Raising a lower bound a few operators at a time: two N–H σ bonds of aminoborane with its N–H5 and N–H6 bonds stretched to 1.20 Å

Aminoborane (BH₄N, SMILES BN), with its N–H5 and N–H6 bonds stretched from 1.01 to 1.20 Å. We keep 4 electrons in 4 atom-centred combinations of RHF/def2-SVP orbitals, and freeze the other 12. They are 1 = sp(N→H5), 2 = s(H5), 3 = sp(N→H6), 4 = s(H6).

Let a_p and b_p remove an up and a down electron from orbital p, and E_pq = a_p†a_q + b_p†b_q. Then H = Σ h_pq E_pq + ½ Σ (pq|rs) (E_pq E_rs − δ_qr E_ps) is defined by these rounded integrals, with h_pq = h_qp and (pq|rs) = (qp|rs) = (rs|pq). Any others are set to zero. That can drop small repulsion integrals, apart from their mean field, which we add to h. With that and the rounding, this H is only a model of the active space. Energies are in millihartree.
h11 = −2235, h22 = −1530, h33 = −2235, h44 = −1530, h12 = −312, h13 = −175, h14 = −41, h23 = −41, h24 = −29, h34 = −312
(11|11) = 894, (11|22) = 476, (11|33) = 715, (11|44) = 362, (22|22) = 755, (22|33) = 362, (22|44) = 243, (33|33) = 894, (33|44) = 476, (44|44) = 755
(12|12) = 14, (13|13) = 67, (14|14) = 4, (23|23) = 4, (34|34) = 14
(11|12) = −7, (11|13) = 28, (11|14) = 18, (11|23) = 5, (11|24) = −2, (11|34) = −26, (22|12) = 18, (22|13) = 17, (22|14) = 11, (22|23) = −16, (22|24) = −5, (22|34) = −5, (33|12) = −26, (33|13) = 28, (33|14) = 5, (33|23) = 18, (33|24) = −2, (33|34) = −7, (44|12) = −5, (44|13) = 17, (44|14) = −16, (44|23) = 11, (44|24) = −5, (44|34) = 18
(12|13) = 4, (12|23) = −2, (12|34) = 3, (13|14) = −6, (13|23) = −6, (13|34) = 4, (14|34) = −2

E₀ is the lowest energy of this finite-basis H for 4 electrons with total spin 0. ⟨H⟩ is linear in the moments γ_pq = ⟨E_pq⟩ and Γ(pq|rs) = ⟨E_pq E_rs⟩ − δ_qr γ_ps, the spin-free one- and two-electron reduced density matrices (RDMs). As H is real, we can take the state to be real, with γ_pq = γ_qp and Γ(pq|rs) = Γ(rs|pq) = Γ(qp|sr). Minimizing ⟨H⟩ over all values of the moments that meet a chosen set of necessary conditions is a semidefinite program, and gives a lower bound (the variational 2-RDM method, or bootstrap).

Our operators are the excitations E_pq, the triplet excitations M_pq = √6 b_p†a_q, the singlet pairs S_pq = b_q a_p + b_p a_q, the triplet pairs T_pq = √6 a_q a_p, the hole pairs S† and T†, and c_p = √2 a_p and c†. The square roots only clear fractions. Averaging a state over all directions of its spin leaves γ and Γ unchanged, so we always do so, for trial states too. Then γ and Γ determine the averages of our operators' products. Normal ordering gives
⟨E_pq†E_rs⟩ = δ_pr γ_qs + Γ(qp|rs)
⟨M_pq†M_rs⟩ = 3δ_pr γ_qs − Γ(qp|rs) − 2Γ(qs|rp)
⟨S_pq†S_rs⟩ = Γ(pr|qs) + Γ(ps|qr)

The N-representability conditions that we impose are:
- Sum rules, two for the number of electrons and one for the total spin: Σ γ_pp = 4, Σ_r Γ(pq|rr) = 3γ_pq and Σ_r Γ(pr|rq) = 0.
- Box bounds: 0 ≤ γ_pp ≤ 2, 0 ≤ Γ(pp|qq) ≤ 4, and any other γ is within ±1 and Γ within ±2.
- ⟨A†A⟩ ≥ 0 for each single operator A above.
- The square O†O has ⟨O†O⟩ ≥ 0 for every real combination O of the operators in a chosen basis, so that their moment matrix ⟨A†B⟩ is positive semidefinite. It has a block for each type of operator, and the constant 1 counts as type E. Complete blocks give the P (S, T), Q (S†, T†) and G (E, M) conditions.

This H is small enough to diagonalize, so we do that first. To make a trial state, we take the main kets of the exact lowest state, and optimize and round their amplitudes. This trial state, which we don't normalize, gives an upper bound. In its kets, pq creates the singlet pair a_p†b_q† + a_q†b_p†, and pp creates a_p†b_p†.
ψ = 100|11 34⟩ + 100|12 33⟩ + 100|12 34⟩ + 91|11 33⟩ + 66|11 44⟩ + 66|22 33⟩ + 56|12 44⟩ + 56|22 34⟩ + 28|22 44⟩ − 7|11 24⟩ − 7|24 33⟩ − 6|11 23⟩ − 6|14 33⟩ + 4|13 24⟩ − 3|11 22⟩ − 3|33 44⟩ + |14 22⟩ + |23 44⟩
Its energy is U ≈ −5988.319, and its correlation energy, counted from the determinant of its most occupied natural orbitals, is 48. The orbitals hold 1.20, 0.80, 1.20 and 0.80 electrons. By the gap we mean U minus the lower bound, and by a gain or loss a rise or fall of the lower bound. We also solve with complete blocks beforehand, and use that bound and E₀ to judge our progress and decide when to stop.

We start with these operators in the basis:
Complete blocks: S†, T†
The bound is then −6242.3.

At each step we look for single operators or small groups that would rule out the current minimizer, and shortlist them, mainly by cheap estimates that use ψ. We try each candidate by solving again, and keep the one that raises the bound most per operator. Those that we show or work through are picked afterwards: the winner, and a sample that favours large gains and violations. Choices are made before rounding, and ties or very near ties are broken arbitrarily. Gains, losses and computed bounds follow from the rounded gaps, so a very small gain or loss shows as zero. Moments, matrix entries, weights and other diagnostics are each rounded from unrounded values, so they can disagree in the last digits, or show as zero when small. Numbers are computed in floating point unless they are called proved. Proved bounds are rounded outwards, and the windows between them come from the printed numbers, as do percentages. By the minimizer we mean the optimal moments, taken near their analytic centre if they aren't unique.

In tables, O combines the new operators, and perhaps some already in the basis, so that its square has a negative average at the minimizer.

Steps 1 to 4, showing only what we keep:
step | gap | add | O | ⟨O†O⟩ | in ψ | gain
1 | 254.0 | S12, S22 | S22 − 0.9 S12 | −2.9 | 0.12 | 128.5
2 | 125.5 | S34, S44 | S44 + 0.8 S22 − 0.7 S34 | −2.8 | 0.27 | 56.2
3 | 69.3 | E11, E12, E22, E33 | E22 − 0.9 E33 + 0.8 E12 − 0.5 E11 | −0.73 | 0.37 | 28.2
4 | 41.1 | E21 | E22 + 0.6 E12 − 0.5 E11 − 0.4 E21 − 0.4 E33 | −0.10 | 0.051 | 13.7

The dual solution is a certificate: it writes ⟨H⟩ as the bound plus nonnegative terms, such as weighted squares. A term's slack is its value in ψ, so the slacks add up to the gap and show where the bound, or ψ, falls short. In a tight certificate, an operator's square can therefore have a large weight only if the operator nearly annihilates ψ. A certificate's split into squares isn't unique, so squares that we quote in different places can come from different splits. If a square averages to −v at the minimizer, forcing it up to zero should raise the bound by about kv²/2, where k is its stiffness. A new operator often gains more than that, since it allows other squares too. One extra solve gives the stiffness of every square: 1/k = gᵀ(∇²Φ)⁻¹g, where g is the gradient of that average with respect to the independent moments, and Φ = −μ Σ log det is the interior-point solver's barrier, summed over the blocks and scalar inequalities, at the central path's point with μ = gap/200.

Step 5. The gap is 27.38. We try 24 candidates, and show 7.
Slack in each block or other part of the certificate, leaving out any that rounds to zero: E 4.0, S 1.4, S† 20.2, T† 1.8.
Terms with most slack, taking at most one from each block: the square of S33† + 0.88 S11† − 0.41 S24† + 0.36 S12† + … with weight 52 has 7; the square of E22 + 0.62 E12 − 0.45 E11 − 0.45 E21 + … with weight 174 has 4.0.
The off-diagonal moments that lower the minimizer's energy most, relative to ψ, are γ13 = 0.09 (0.05 in ψ; coefficient −350 in ⟨H⟩, counting every term with this moment), Γ(13|13) = −0.13 (−0.01 in ψ; coefficient 67 in ⟨H⟩) and Γ(23|33) = −0.08 (0.01 in ψ; coefficient 36 in ⟨H⟩).
add | lowest eigenvector of the enlarged matrix | eigenvalue −v | eigenvector's square in ψ | k | kv²/2 | gain
E23 | 0.7 E22 + 0.4 E12 − 0.3 E21 − 0.1 E23 + … | −0.015 | 0.029 | 1500 | 0.17 | 0.69
E31, E32 | 0.6 E22 − 0.6 E32 + 0.4 E31 − 0.3 E33 + … | −0.12 | 0.040 | 31 | 0.22 | 1.68
E34 | 0.6 E33 − 0.6 E22 − 0.5 E34 + 0.2 E21 + … | −0.085 | 0.011 | 1000 | 3.6 | 3.87
M13, M32, M41 | 0.8 M32 + 0.5 M41 + 0.3 M13 | −0.16 | 0.22 | 110 | 1.4 | 1.24
S11 | 0.6 S44 + 0.5 S11 − 0.4 S12 − 0.4 S34 + … | −0.35 | 0.016 | 100 | 6.1 | 4.86
S11, S13, S33 | 0.5 S34 − 0.5 S11 + 0.4 S12 − 0.4 S33 + … | −0.55 | 0.020 | 70 | 11 | 9.81
S33 | 0.6 S33 + 0.6 S22 − 0.4 S34 − 0.4 S12 + … | −0.23 | 0.015 | 100 | 2.6 | 2.77
We keep S11, which takes a singlet pair from sp(N→H5). The operator S11 − 1.2 S12 takes an electron from the antibonding combination of sp(N→H5) and s(H5), φ1 − 1.2φ2 (where φ_p is orbital p), which holds only 0.04 electrons. So its square averages to only 0.062 in ψ, against 1.2 for S11 alone. The new certificate has S11 in the square of S44 − 0.59 S34 − 0.44 S12 + 0.25 S11 + …, with weight 29, and its cross terms with S11 supply −13 of the coefficient −14 of Γ(11|12) in ⟨H⟩.

Step 6. The gap is 22.52. We try 24 candidates.
As a check, we then solve for each operator not yet in block E, with these gains: the constant → 0.00; E13 → 0.73; E14 → 0.46; E23 → 1.56; E24 → 0.70; E31 → 0.87; E32 → 2.22; E34 → 2.88; E41 → 0.64; E42 → 1.98; E43 → 0.98; E44 → 0.00.
And for each not yet in block S: S13 → 0.38; S14 → 0.58; S23 → 0.70; S24 → 1.54; S33 → 3.39.
The best of these is also the best of our candidates. We keep S33, which takes a singlet pair from sp(N→H6). The operator S33 − 1.2 S34 takes an electron from the antibonding combination of sp(N→H6) and s(H6), φ3 − 1.2φ4, which holds only 0.04 electrons. So its square averages to only 0.062 in ψ, against 1.2 for S33 alone. The new certificate has S33 in the square of S33 − 0.84 S44 − 0.49 S34 + 0.2 S22 + …, with weight 45.

Step 7. The gap is 19.13. We try 22 candidates, and show 8.
Slack by part: E 2.9, S 1.7, S† 13.0, T† 1.5.
(a) The minimizer has Γ(22|24) = −0.12 (−0.01 in ψ; coefficient −10 in ⟨H⟩), Γ(22|23) = 0.13 (0.01 in ψ; coefficient −32 in ⟨H⟩), Γ(22|22) = 0.19, Γ(22|33) = 1.02, Γ(22|34) = 0.72, Γ(22|44) = 0.58, Γ(23|32) = −0.47, Γ(23|42) = −0.36 and Γ(24|42) = −0.33. For O = S24 + 0.7 S22 − 0.7 S23,
⟨O†O⟩ = [Γ(22|44) + Γ(24|42)] + 0.98Γ(22|22) + 0.49[Γ(22|33) + Γ(23|32)] + 2.8Γ(22|24) − 1.4[Γ(22|34) + Γ(23|42)] − 1.96Γ(22|23) = 0.25 + 0.19 + 0.27 − 0.34 − 0.50 − 0.25 = −0.38, against 0.19 in ψ.
Adding S23 and S24 would give the enlarged matrix the lowest eigenvalue −0.43, whose eigenvector's square has stiffness 3.8, which suggests a gain of 0.35. They gain 4.36, and separately they gain 0.46 and 2.74.
(b) The minimizer has Γ(22|23) = 0.13 (0.01 in ψ; coefficient −32 in ⟨H⟩) and Γ(12|32) = −0.06 (0.00 in ψ; coefficient −4 in ⟨H⟩). For A = S22, B = S23, C = S13 and D = S11,
⟨A†A⟩ = 2Γ(22|22) = 0.38
⟨A†B⟩ = 2Γ(22|23) = 0.25, ⟨B†B⟩ = Γ(22|33) + Γ(23|32) = 0.56
⟨A†C⟩ = 2Γ(12|32) = −0.11, ⟨B†C⟩ = Γ(12|33) + Γ(13|32) = 0.57, ⟨C†C⟩ = Γ(11|33) + Γ(13|31) = 0.63
⟨A†D⟩ = 2Γ(12|12) = 0.63, ⟨B†D⟩ = 2Γ(12|13) = 0.01, ⟨C†D⟩ = 2Γ(11|13) = 0.18, ⟨D†D⟩ = 2Γ(11|11) = 1.20
So O = A − 0.9B + 0.8C − 0.5D has ⟨O†O⟩ = −0.68, against 0.038 in ψ.
Adding S13 and S23 would give eigenvalue −0.36 and stiffness 6.3, so we expect 0.41. They gain 6.64, and separately they gain 1.56 and 0.46.
Gains from other candidates: E31 → 0.55; E32 and E34 → 3.84; E34 → 2.16; S13 → 1.56; S14 → 0.90; S24 → 2.74.
We keep S13 and S23. The operator S13 − 1.2 S23 takes an electron from the antibonding combination of sp(N→H5) and s(H5), φ1 − 1.2φ2, which holds only 0.04 electrons. So its square averages to only 0.049 in ψ, against 0.67 for S13 alone. The new certificate has S13 in the square of S23 − 0.99 S13 + 0.52 S33 + 0.35 S11 + …, with weight 26, and its cross terms with S13 supply all of the coefficient −52 of Γ(12|33) in ⟨H⟩.

Step 8. The gap is 12.49. We try 22 candidates, and show 9.
Slack by part: E 2.1, S 2.9, S† 6.3, T† 1.2.
(a) The minimizer has Γ(22|34) = 0.72 (0.75 in ψ; coefficient −10 in ⟨H⟩) and Γ(22|33) = 1.020 (0.996 in ψ). For A = E22, B = E33, C = E34 and D = E21,
⟨A†A⟩ = γ22 + Γ(22|22) = 1.008
⟨A†B⟩ = Γ(22|33) = 1.020, ⟨B†B⟩ = γ33 + Γ(33|33) = 1.765
⟨A†C⟩ = Γ(22|34) = 0.717, ⟨B†C⟩ = γ34 + Γ(33|34) = 1.544, ⟨C†C⟩ = γ44 + Γ(34|43) = 1.44
⟨A†D⟩ = γ12 + Γ(12|22) = 1.285, ⟨B†D⟩ = Γ(12|33) = 1.114, ⟨C†D⟩ = Γ(12|34) = 0.870, ⟨D†D⟩ = γ11 + Γ(12|21) = 1.80
So O = A − 0.9B + 0.8C − 0.5D has ⟨O†O⟩ = −0.081, against 0.063 in ψ.
Adding E34 would give eigenvalue −0.052 and stiffness 2800, so we expect 3.8. It gains 1.21.
(b) The minimizer has Γ(33|44) = 0.632 (0.597 in ψ) and Γ(34|43) = 0.63 (0.59 in ψ; coefficient 14 in ⟨H⟩). For A = M34, B = M33 and C = M12,
⟨A†A⟩ = 3γ44 − 2Γ(33|44) − Γ(34|43) = 0.538
⟨A†B⟩ = 3γ34 − 3Γ(33|34) = 1.043, ⟨B†B⟩ = 3γ33 − 3Γ(33|33) = 1.85
⟨A†C⟩ = −Γ(12|43) − 2Γ(13|42) = −0.10, ⟨B†C⟩ = −Γ(12|33) − 2Γ(13|32) = −0.03, ⟨C†C⟩ = 3γ22 − 2Γ(11|22) − Γ(12|21) = 0.59
So O = A − 0.5B + 0.1C has ⟨O†O⟩ = −0.054, against 0.023 in ψ.
Adding M12, M33 and M34 would give eigenvalue −0.048 and stiffness 3200, so we expect 3.7. They gain 3.84.
Gains from other candidates: E34 and E44 → 1.40; E43 → 0.38; M11 and M22 → 1.95; M21, M33 and M34 → 3.26; M33 and M34 → 2.25; M33 and M44 → 1.95; S24 → 0.71.
We keep M12, M33 and M34. The operator M33 − 1.2 M34 takes an electron from the antibonding combination of sp(N→H6) and s(H6), φ3 − 1.2φ4, which holds only 0.04 electrons. So its square averages to only 0.16 in ψ, against 1.8 for M33 alone. The new certificate has M33 in the square of M34 − 0.58 M33 + 0.08 M12, with weight 94, and its cross terms with M33 supply −327 of the coefficient −624 of γ34 in ⟨H⟩.

Step 9. The gap is 8.65. We try 27 candidates, and show 8.
Terms with most slack: the square of E22 + 0.72 E12 − 0.54 E11 − 0.47 E21 + … with weight 194 has 2.5; the square of S24† + 0.7 S23† − 0.58 S13† + 0.51 S34† + … with weight 32 has 1.7.
Off the diagonal, the energy is lowered most by γ13 = 0.058 (0.048 in ψ; coefficient −350 in ⟨H⟩), Γ(11|34) = 1.18 (1.14 in ψ; coefficient −52 in ⟨H⟩), Γ(11|14) = −0.020 (0.009 in ψ; coefficient 36 in ⟨H⟩) and Γ(13|13) = −0.016 (−0.005 in ψ; coefficient 67 in ⟨H⟩).
The minimizer has Γ(11|44) = 1.04 (1.00 in ψ) and Γ(13|34) = 0.054 (0.036 in ψ; coefficient 8 in ⟨H⟩). For A = M33, B = M44, C = M14 and D = M24,
⟨A†A⟩ = 3γ33 − 3Γ(33|33) = 1.797
⟨A†B⟩ = −Γ(33|44) − 2Γ(34|43) = −1.800, ⟨B†B⟩ = 3γ44 − 3Γ(44|44) = 1.805
⟨A†C⟩ = −2Γ(13|34) − Γ(14|33) = −0.065, ⟨B†C⟩ = −3Γ(14|44) = −0.044, ⟨C†C⟩ = 3γ44 − 2Γ(11|44) − Γ(14|41) = 0.82
⟨A†D⟩ = −2Γ(23|34) − Γ(24|33) = −0.007, ⟨B†D⟩ = −3Γ(24|44) = 0.043, ⟨C†D⟩ = −2Γ(12|44) − Γ(14|42) = −1.119, ⟨D†D⟩ = 3γ44 − 2Γ(22|44) − Γ(24|42) = 1.60
So O = A + B + 0.9C + 0.6D has ⟨O†O⟩ = −0.12, against 0.041 in ψ.
Adding M14, M24 and M44 would give eigenvalue −0.041 and stiffness 620, so we expect 0.52. They gain 0.89, and separately they gain 0.01, 0.17 and 0.00.
Other candidates:
add | eigenvector | −v | in ψ | k | kv²/2 | gain
E34 | 0.6 E22 − 0.6 E33 + 0.4 E34 + 0.3 E12 + … | −0.046 | 0.0092 | 470 | 0.50 | 0.41
M14, M24 | 0.7 M34 − 0.4 M14 − 0.4 M33 − 0.3 M24 + … | −0.019 | 0.016 | 800 | 0.14 | 0.39
M22 | 0.8 M34 + 0.4 M12 − 0.4 M33 + 0.2 M22 | −0.0056 | 0.0042 | 1100 | 0.02 | 0.03
M23 | 0.9 M34 − 0.5 M33 + 0.07 M12 − 0.03 M23 | −0.0018 | 0.0057 | 45000 | 0.07 | 0.13
M24 | 0.9 M34 − 0.5 M33 + 0.07 M12 − 0.04 M24 | −0.0026 | 0.0057 | 28000 | 0.09 | 0.17
S14 | 0.6 S14 − 0.5 S13 + 0.4 S11 − 0.3 S44 + … | −0.057 | 0.013 | 510 | 0.83 | 0.70
S24 | 0.6 S24 + 0.5 S22 − 0.4 S44 − 0.3 S12 + … | −0.035 | 0.012 | 110 | 0.07 | 0.19
We keep S14, which takes a singlet pair from sp(N→H5) and s(H6). The operator S14 − 0.8 S13 takes an electron from the antibonding combination of s(H6) and sp(N→H6), φ4 − 0.8φ3, which holds only 0.03 electrons. So its square averages to only 0.035 in ψ, against 0.52 for S14 alone. The new certificate has S14 in the square of S13 − 0.79 S34 − 0.65 S23 − 0.43 S14 + …, with weight 15, and its cross terms with S14 supply −12 of the coefficient −52 of Γ(11|34) in ⟨H⟩.

Step 10. The gap is 7.95. We try 30 candidates, and show 8.
Slack by part: E 2.4, M 0.8, S 1.7, S† 2.1, T† 1.0.
(a) The minimizer has Γ(24|43) = −0.076 (−0.051 in ψ; coefficient 0 in ⟨H⟩) and Γ(23|44) = −0.007 (0.005 in ψ; coefficient 22 in ⟨H⟩). For A = S33, B = S34 and C = S24,
⟨A†A⟩ = 2Γ(33|33) = 1.196
⟨A†B⟩ = 2Γ(33|34) = 1.1921, ⟨B†B⟩ = Γ(33|44) + Γ(34|43) = 1.194
⟨A†C⟩ = 2Γ(23|43) = −0.019, ⟨B†C⟩ = Γ(23|44) + Γ(24|43) = −0.084, ⟨C†C⟩ = Γ(22|44) + Γ(24|42) = 0.25
So O = A − B − 0.3C has ⟨O†O⟩ = −0.011, against 0.017 in ψ.
Adding S24 would give eigenvalue −0.041 and stiffness 410, so we expect 0.34. It gains 0.42.
(b) The minimizer has Γ(22|33) = 1.04 (1.00 in ψ) and Γ(22|34) = 0.72 (0.75 in ψ; coefficient −10 in ⟨H⟩). For A = E22, B = E33, C = E34 and D = E21,
⟨A†A⟩ = γ22 + Γ(22|22) = 1.019
⟨A†B⟩ = Γ(22|33) = 1.036, ⟨B†B⟩ = γ33 + Γ(33|33) = 1.791
⟨A†C⟩ = Γ(22|34) = 0.715, ⟨B†C⟩ = γ34 + Γ(33|34) = 1.543, ⟨C†C⟩ = γ44 + Γ(34|43) = 1.40
⟨A†D⟩ = γ12 + Γ(12|22) = 1.285, ⟨B†D⟩ = Γ(12|33) = 1.116, ⟨C†D⟩ = Γ(12|34) = 0.86, ⟨D†D⟩ = γ11 + Γ(12|21) = 1.78
So O = A − B + 0.9C − 0.5D has ⟨O†O⟩ = −0.12, against 0.069 in ψ.
Adding E34 would give eigenvalue −0.048 and stiffness 1100, so we expect 1.3. It gains 0.56.
Gains from other candidates: M14 → 0.15; M21 → 0.09; M21 and M22 → 0.29; M23 and M24 → 0.30; M24 → 0.27; M32 → 0.14.
We keep E34, which moves an electron from s(H6) to sp(N→H6). The new certificate has E34 in the square of E22 + 0.79 E12 − 0.6 E11 − 0.35 E33 + 0.025 E34 + …, with weight 183, and its cross terms with E34 supply −3.2 of the coefficient −14 of Γ(33|34) in ⟨H⟩.

Step 11. The gap is 7.39. We try 30 candidates, and show 7.
add | eigenvector | −v | in ψ | k | kv²/2 | gain
E43 | 0.7 E33 − 0.4 E34 − 0.4 E22 + 0.2 E43 + … | −0.0037 | 0.0062 | 23000 | 0.16 | 0.16
E43, E44 | 0.6 E44 + 0.5 E34 − 0.5 E33 − 0.3 E43 + … | −0.016 | 0.0049 | 12000 | 1.5 | 2.69
M21 | 0.8 M34 − 0.5 M33 + 0.2 M12 + 0.1 M21 | −0.0019 | 0.0043 | 6600 | 0.01 | 0.03
M22, M42, M43 | 0.6 M43 + 0.5 M12 + 0.5 M33 + 0.3 M22 + … | −0.032 | 0.0053 | 1500 | 0.77 | 0.68
M22, M43 | 0.6 M43 + 0.5 M12 + 0.5 M33 + 0.3 M22 + … | −0.027 | 0.0074 | 1500 | 0.55 | 0.55
M24 | 0.9 M34 − 0.5 M33 + 0.07 M12 − 0.04 M24 | −0.0026 | 0.0060 | 27000 | 0.09 | 0.18
S24 | 0.7 S24 + 0.4 S34 − 0.3 S23 − 0.3 S44 + … | −0.021 | 0.011 | 550 | 0.12 | 0.13
We keep E43 and E44. To see why E44 and E43 go together, note that E44|12 44⟩ = E43|12 34⟩. These kets have amplitudes 56 and 100 in ψ, so they cancel in E44 − 0.56 E43. Its square averages to 0.12 in ψ, against 1.0 for E44 alone. The new certificate has E43 in the square of E44 + 0.8 E34 − 0.58 E33 − 0.46 E43 + …, with weight 152, and its cross terms with E43 supply −140 of the coefficient −624 of γ34 in ⟨H⟩.

Step 12. The gap is 4.70. We try 28 candidates.
Terms with most slack: the square of S13† − 0.99 S24† − 0.38 S22† − 0.38 S44† + … with weight 16 has 1.0; the square of M34 − 0.58 M33 + 0.17 M12 with weight 47 has 0.8.
Off the diagonal, the energy is lowered most by Γ(13|31) = −0.77 (−0.72 in ψ; coefficient 67 in ⟨H⟩), Γ(13|13) = −0.021 (−0.005 in ψ; coefficient 67 in ⟨H⟩) and γ13 = 0.0500 (0.0476 in ψ; coefficient −350 in ⟨H⟩).
As a check, we then solve for each operator not yet in block E, with these gains: the constant → 0.00; E13 → 0.05; E14 → 0.07; E23 → 0.05; E24 → 0.08; E31 → 0.04; E32 → 0.04; E41 → 0.02; E42 → 0.04.
And for each not yet in block M: M11 → 0.40; M13 → 0.03; M14 → 0.03; M21 → 0.28; M22 → 0.36; M23 → 0.02; M24 → 0.04; M31 → 0.03; M32 → 0.03; M41 → 0.02; M42 → 0.04; M43 → 0.05; M44 → 0.05.
And for each not yet in block S: S24 → 0.05.
The best of these is also the best of our candidates. We keep M11, which flips the spin in sp(N→H5). Note that M12|22 34⟩ = M11|12 34⟩. These kets have amplitudes 56 and 100 in ψ, so they cancel in M12 − 0.56 M11. Its square averages to 0.0084 in ψ, against 0.63 for M12 alone. The new certificate has M11 in the square of M12 + 0.74 M34 − 0.55 M11 − 0.38 M33, with weight 14.

Step 13. The gap is 4.30. We try 26 candidates, and show 7.
add | eigenvector | −v | in ψ | k | kv²/2 | gain
E13, E24 | 0.7 E13 + 0.7 E24 − 0.06 E44 + 0.05 E33 + … | −0.015 | 0.014 | 1500 | 0.17 | 0.14
E13, E24, E31, E42 | 0.5 E13 − 0.5 E31 + 0.5 E24 − 0.5 E42 + … | −0.029 | 0.010 | 1400 | 0.59 | 0.78
E31, E42 | 0.7 E31 + 0.7 E42 − 0.06 E22 + 0.05 E11 + … | −0.015 | 0.014 | 1500 | 0.17 | 0.14
E41, E42 | 0.7 E22 + 0.5 E12 − 0.3 E33 − 0.3 E21 + … | −0.0011 | 0.0017 | 27000 | 0.02 | 0.08
M21 | 0.6 M34 + 0.6 M11 + 0.4 M21 − 0.4 M33 + … | −0.0073 | 0.0057 | 1300 | 0.03 | 0.03
M43 | 0.6 M12 + 0.6 M33 + 0.4 M43 − 0.4 M11 + … | −0.0073 | 0.0057 | 1300 | 0.03 | 0.03
S24 | 0.7 S24 + 0.4 S12 + 0.4 S34 − 0.3 S22 + … | −0.0038 | 0.011 | 1200 | 0.01 | 0.01
We keep E13, E24, E31 and E42. Note that E13|12 33⟩ = −E24|11 34⟩. These kets have amplitudes 100 and 100 in ψ, so they cancel in E13 + E24. Its square averages to 0.032 in ψ, against 0.48 for E13 alone. The new certificate has E24 in the square of E13 − E31 + 0.95 E24 − 0.86 E22 + …, with weight 13, and its cross terms with E24 supply −21 of the coefficient −58 of γ24 in ⟨H⟩.

Step 14. The gap is 3.52. We try 22 candidates, and show 12.
Slack by part: E 0.75, M 0.20, S 1.25, S† 0.58, T† 0.74.
Terms with most slack: the square of S13 − 0.55 S14 − 0.55 S23 + 0.16 S22 + … with weight 44 has 1.1; the square of T12† − T34† − 0.12 T14† − 0.12 T23† + … with weight 89 has 0.5; the square of E13 − E31 + 0.94 E24 − 0.94 E42 + … with weight 13 has 0.35.
(a) The minimizer has Γ(34|34) = 0.3460 (0.3491 in ψ; coefficient 14 in ⟨H⟩) and Γ(33|44) = 0.5991 (0.5966 in ψ). For A = M33, B = M34 and C = M43,
⟨A†A⟩ = 3γ33 − 3Γ(33|33) = 1.7838
⟨A†B⟩ = 3γ34 − 3Γ(33|34) = 1.0531, ⟨B†B⟩ = 3γ44 − 2Γ(33|44) − Γ(34|43) = 0.627
⟨A†C⟩ = −3Γ(33|34) = −1.7806, ⟨B†C⟩ = −3Γ(34|34) = −1.0379, ⟨C†C⟩ = 3γ33 − 2Γ(33|44) − Γ(34|43) = 1.788
So O = A − 0.7B + 0.6C has ⟨O†O⟩ = −0.0045, against 0.0049 in ψ.
Adding M43 would give eigenvalue −0.0080 and stiffness 2400, so we expect 0.08. It gains 0.14.
(b) The minimizer has Γ(13|31) = −0.739 (−0.717 in ψ; coefficient 67 in ⟨H⟩) and Γ(13|41) = −0.550 (−0.564 in ψ; coefficient −12 in ⟨H⟩). For A = S13, B = S14, C = S23 and D = S24,
⟨A†A⟩ = Γ(11|33) + Γ(13|31) = 0.6414
⟨A†B⟩ = Γ(11|34) + Γ(13|41) = 0.5854, ⟨B†B⟩ = Γ(11|44) + Γ(14|41) = 0.5478
⟨A†C⟩ = Γ(12|33) + Γ(13|32) = 0.5854, ⟨B†C⟩ = Γ(12|43) + Γ(13|42) = 0.5226, ⟨C†C⟩ = Γ(22|33) + Γ(23|32) = 0.5478
⟨A†D⟩ = Γ(12|34) + Γ(14|32) = 0.3861, ⟨B†D⟩ = Γ(12|44) + Γ(14|42) = 0.3602, ⟨C†D⟩ = Γ(22|34) + Γ(23|42) = 0.3602, ⟨D†D⟩ = Γ(22|44) + Γ(24|42) = 0.261
So O = A − 0.7B − 0.67C + 0.4D has ⟨O†O⟩ = −0.0022, against 0.016 in ψ.
Adding S24 would give eigenvalue −0.0020 and stiffness 17000, so we expect 0.03. It gains 0.07.
Gains from other candidates: E14 and E23 → 0.54; E32 and E41 → 0.54; M14 → 0.05; M21 → 0.14; M21, M42 and M43 → 1.12; M21 and M43 → 0.89; M22 → 0.00; M41 → 0.02; M42 → 0.04; M44 → 0.00.
We keep M21 and M43. Note that M11|12 34⟩ = −M21|11 34⟩. These kets have amplitudes 100 and 100 in ψ, so they cancel in M11 + M21. Its square averages to 0.021 in ψ, against 1.8 for M11 alone. The new certificate has M21 in the square of M11 + 0.8 M21 + 0.54 M43 + 0.42 M33 + …, with weight 24, and its cross terms with M21 supply −16 of the coefficient −52 of Γ(12|33) in ⟨H⟩.

Step 15. The gap is 2.627. We try 22 candidates, and show 9.
Slack by part: E 0.67, M 0.60, S 0.23, S† 0.45, T† 0.68.
add | eigenvector | −v | in ψ | k | kv²/2 | gain
E14, E23 | 0.5 E14 + 0.4 E24 − 0.4 E13 + 0.4 E22 + … | −0.0083 | 0.0014 | 8900 | 0.31 | 0.501
E32, E41 | 0.5 E32 + 0.4 E42 − 0.4 E31 + 0.4 E44 + … | −0.0083 | 0.0014 | 8900 | 0.31 | 0.501
M13 | 0.5 M43 + 0.5 M12 + 0.5 M21 + 0.06 M13 + … | −0.0051 | 0.010 | 16000 | 0.21 | 0.169
M23, M42 | 0.5 M43 + 0.5 M21 + 0.4 M12 + 0.4 M34 + … | −0.012 | 0.0078 | 8000 | 0.58 | 0.413
M24 | 0.5 M43 + 0.5 M12 + 0.5 M21 − 0.07 M24 + … | −0.0072 | 0.011 | 11000 | 0.29 | 0.224
M24, M32 | 0.5 M21 + 0.5 M34 + 0.5 M43 + 0.5 M12 + … | −0.013 | 0.0081 | 7700 | 0.65 | 0.437
M24, M42 | 0.5 M21 + 0.5 M43 + 0.5 M12 + 0.5 M34 + … | −0.014 | 0.0083 | 5900 | 0.58 | 0.454
M42 | 0.5 M21 + 0.5 M34 + 0.5 M43 − 0.07 M42 + … | −0.0072 | 0.011 | 11000 | 0.29 | 0.224
S24 | 0.5 S24 − 0.4 S11 − 0.4 S33 − 0.3 S14 + … | −0.0079 | 0.0048 | 5100 | 0.16 | 0.133
We keep E14 and E23. Note that E13|12 34⟩ = −E23|11 34⟩ and E13|13 24⟩ = 2 E23|11 34⟩. In ψ, |12 34⟩, |13 24⟩ and |11 34⟩ have amplitudes 100, 4 and 100, so they cancel in E13 + 0.92 E23. Its square averages to 0.050 in ψ, against 0.48 for E13 alone. The new certificate has E23 in the square of E14 − 0.97 E13 + 0.67 E24 − 0.64 E23 + 0.4 E22 + …, with weight 37, and its cross terms with E23 supply −19 of the coefficient −82 of γ23 in ⟨H⟩.

Step 16. The gap is 2.126. We try 20 candidates, and show 8.
Terms with most slack: the square of T34† − 0.07 T13† + 0.07 T12† + … with weight 143 has 0.5; the square of E22 − 0.96 E33 − 0.87 E44 − 0.85 E13 + … with weight 50 has 0.37; the square of S33† + 0.95 S11† + 0.73 S13† − 0.59 S22† + … with weight 14 has 0.21.
add | eigenvector | −v | in ψ | k | kv²/2 | gain
E32, E41 | 0.5 E44 + 0.5 E32 + 0.4 E42 − 0.3 E31 + … | −0.011 | 0.0013 | 7800 | 0.47 | 0.484
E41 | 0.7 E44 − 0.5 E22 + 0.3 E34 − 0.2 E41 + … | −0.0024 | 0.0021 | 48000 | 0.14 | 0.278
M13 | 0.5 M43 + 0.5 M12 + 0.4 M21 + 0.05 M13 + … | −0.0029 | 0.010 | 2800 | 0.012 | 0.012
M22, M24 | 0.6 M21 − 0.5 M22 + 0.4 M34 + 0.4 M43 + … | −0.011 | 0.0079 | 2400 | 0.15 | 0.128
M22, M24, M42 | 0.6 M21 + 0.5 M43 + 0.4 M34 − 0.4 M22 + … | −0.012 | 0.0078 | 2000 | 0.14 | 0.141
M24, M42 | 0.5 M43 + 0.5 M21 + 0.4 M34 + 0.4 M12 + … | −0.0090 | 0.0075 | 2500 | 0.10 | 0.096
M41 | 0.6 M21 + 0.5 M43 + 0.4 M11 − 0.04 M41 + … | −0.0015 | 0.0087 | 3600 | 0.004 | 0.012
S24 | 0.5 S24 + 0.5 S44 − 0.4 S14 − 0.4 S33 + … | −0.0076 | 0.0062 | 3400 | 0.10 | 0.112
We keep E41, which moves an electron from sp(N→H5) to s(H6).

With 30 operators added, the bound is −5990.167 and the gap is 1.848. We stop here to keep the program small.

To judge what completing one block would gain, we can add up kv²/2 over the negative eigenvectors that it would have at the last minimizer:
block | lowest eigenvalue | Σ kv²/2 | gain
E | −0.0050 | 0.14 | 0.206
M | −0.010 | 0.15 | 0.298
S | −0.0040 | 0.054 | 0.057
T | 0 | 0 | 0.000
Completing every block, which gives all of P, Q and G, would leave a gap of 1.269. Adding the T1 and T2 conditions as well, ⟨O†O + OO†⟩ ≥ 0 for every cubic O, would leave 0.137.

To see which of the first 15 choices still matter, we take each out of the final basis in turn:
operators | gain when added | loss if removed now
S12, S22 | 128.5 | 2.03
S34, S44 | 56.2 | 1.53
E11, E12, E22, E33 | 28.2 | 56.7
E21 | 13.7 | 2.49
S11 | 4.86 | 0.447
S33 | 3.39 | 2.35
S13, S23 | 6.64 | 0.111
M12, M33, M34 | 3.84 | 2.75
S14 | 0.70 | 0.028
E34 | 0.56 | 4.02
E43, E44 | 2.69 | 3.09
M11 | 0.40 | 0.703
E13, E24, E31, E42 | 0.78 | 2.32
M21, M43 | 0.89 | 0.993
E14, E23 | 0.501 | 0.702

The sum-of-squares certificate for the conditions that we chose, rounded to rational numbers and verified in exact arithmetic, proves E₀ ≥ −5990.168. These are some of its main squares:
weight | operator | slack
204 | E44 + 0.63 E34 − 0.45 E11 − 0.38 E43 + … | 0.23
174 | E22 + 0.7 E12 − 0.56 E33 − 0.43 E11 + … | 0.19
66 | E33 − E11 + 0.55 E13 − 0.54 E31 + … | 0.26
46 | M11 − 0.93 M12 + 0.46 M21 − 0.23 M34 + … | 0.11
38 | M33 − 0.85 M34 + 0.5 M43 + 0.07 M21 + … | 0.12
32 | S34 − 0.66 S33 − 0.6 S44 + 0.44 S12 + … | 0.09

With the trial state, we have proved −5990.168 ≤ E₀ ≤ −5988.318, a window of 1.850, or 3.9% of ψ's correlation energy. Our earlier diagonalization gave E₀ ≈ −5988.455, so the lower bound is off by 1.713 and the upper by 0.137.